Rydberg blockade on a 13-site patch of the maple-leaf lattice, at detuning Δ = 6

13 atoms sit on a triangular grid of spacing 1 (dots are empty):
   .   1   2
 .   3   4
   .   5   6
 7   8   9
  10  11   .
 .  12  13
A radius of 1.3 blockades 23 pairs: 1–2, 1–3, 1–4, 2–4, 3–4, 3–5, 4–5, 4–6, 5–6, 5–8, 5–9, 6–9, 7–8, 7–10, 8–9, 8–10, 8–11, 9–11, 10–11, 10–12, 11–12, 11–13, 12–13. No such pair may be doubly excited. In units of half the Rabi frequency, H = −Σ σˣᵢ − Δk on the allowed configurations, where k counts excited atoms and Δ = 6. Bound the lowest energy E₀.

Bounds, including those on Hψ/ψ, ⟨k⟩ and the cliques' levels, are rounded outwards (lower ones down, upper ones up). Widths come from the printed bounds.

Keeping the blockade only inside the cliques {1,3,4}, {2}, {5,6,9}, {7,8,10}, {11,12,13} enlarges the space, which can only lower the energy. Each clique is then a superatom whose drive grows as √size, with lowest level −(6 + √(36 + 4×3))/2 > −6.465 and −(6 + √(36 + 4×1))/2 > −6.163, so E₀ ≥ −4×6.465 − 6.163 = −32.023.

Off-diagonal elements are ≤ 0, so E₀ ≥ min Hψ/ψ for any ψ > 0 (Barta). The N(k) configurations with k excitations leave at most F(k) atoms free to be excited. Take ψ = 2.1ᵏ. Then Hψ/ψ (last column) is lowest for an excited set that leaves the most free:
k | N | such a set | its free atoms | F | −k/2.1 − 6k − 2.1F ≥
0 | 1 | {} | {1…13} | 13 | −27.3
1 | 13 | {2} | {3,5…13} | 10 | −27.48
2 | 55 | {2,3} | {6…13} | 8 | −29.76
3 | 89 | {2,3,6} | {7,8,10,11,12,13} | 6 | −32.03
4 | 54 | {2,3,6,7} | {11,12,13} | 3 | −32.21
5 | 9 | {2,3,6,7,11} | {} | 0 | −32.39
So this ψ gives E₀ ≥ −32.39. From above, ψ = 6.9ᵏ weights the rows by N×47.61ᵏ, mostly k = 4 (11.1%) and k = 5 (88.5%). The unrounded weights give ⟨k⟩ ≥ 4.880, so E₀ ≤ −(6 + 2/6.9)⟨k⟩ ≤ −30.69.

Now let ψ be any function of k. Barta gives E₀ ≥ −32.32 if every ratio r(k) = ψ(k+1)/ψ(k) has F(k)r(k) ≤ 32.32 − 6k − k/r(k−1). Rounding each down:
  r(0) = 32.32/13 → 2.486
  r(1) = (32.32 − 6 − 1/2.486)/10 → 2.591
  r(2) = (32.32 − 12 − 2/2.591)/8 → 2.443
  r(3) = (32.32 − 18 − 3/2.443)/6 → 2.182
  r(4) = (32.32 − 24 − 4/2.182)/3 → 2.162
and finally 32.32 − 30 − 5/2.162 ≈ 0.0073 ≥ 0. This is a tridiagonal eigenproblem with squared off-diagonals (k+1)F(k) = 13, 20, 24, 24, 15. Rayleigh's upper bound replaces F(k) by its mean (k+1)N(k+1)/N(k), giving 13, 2²×55/13 ≈ 16.9, 3²×89/55 ≈ 14.6, 4²×54/89 ≈ 9.71, 5²×9/54 ≈ 4.17.

Or each excited atom brings its own factor:
atoms | neighbours | factor | true occupation ≈
2 | 2: {1,4} | 5.79 | 0.97
7 | 7: {8,10} | 2.24 | 0.63
13 | 13: {11,12} | 2.24 | 0.61
1 | 1: {2,3,4} | 0.3 | <0.0001
3 | 3: {1,4,5} | 5.79 | 0.97
6 | 6: {4,5,9} | 3.4 | 0.78
12 | 12: {10,11,13} | 2.24 | 0.26
9 | 9: {5,6,8,11} | 2.89 | 0.18
10 | 10: {7,8,11,12} | 2.23 | 0.15
4 | 4: {1,2,3,5,6} | 0.16 | <0.0001
5 | 5: {3,4,6,8,9} | 0.3 | <0.0001
8 | 8: {5,7,9,10,11} | 2 | 0.17
11 | 11: {8,9,10,12,13} | 2 | 0.08
Of the 221 configurations, none is worse than the first of these three:
  {1,5,7,11} excited, none free: −24 − 2/0.3 − 1/2.24 − 1/2 ≥ −31.614
  {1,5,7} excited, {11,12,13} free: −18 − 2/0.3 − 1/2.24 − 2 − 2×2.24 ≥ −31.594
  {2,3,6} excited, {7,8,10,11,12,13} free: −18 − 2/5.79 − 1/3.4 − 3×2.24 − 2×2 − 2.23 ≥ −31.590
So E₀ ≥ −31.614, against −32.39 with one factor.

Barta's and Rayleigh's bounds, each optimized separately, with parameters counted after symmetry and widths relative to the 1.3014 that driving provably gains below −30:
  ψ(k), from the two tridiagonal eigenvalues (5 parameters): [−32.3146, −30.7072], 124%
  a factor per excited atom (13 parameters): [−31.5859, −31.2642], 25%
  × a function of k (17 parameters): [−31.5641, −31.2644], 23%
  × a factor per free atom (27 parameters, 0.1 s): [−31.3291, −31.2998], 2.3%
  × pair factors at distance 2 in the blockade graph (45 parameters, 0.3 s): [−31.3209, −31.3001], 1.6%
  eigenvector (all 221 configurations): [−31.3015, −31.3014]

Eigenvectors also give E₀ ≥ −30.1031 at Δ = 5.75 and −32.5036 at 6.25. By concavity in Δ, the ground state's ⟨k⟩ lies between 4(31.3014 − 30.1031) = 4.7932 and 4(32.5036 − 31.3014) = 4.8088. So a measurement finds one of the 9 maximum independent sets with probability ≥ ⟨k⟩ − 4 ≥ 0.7932 (numerically 0.82).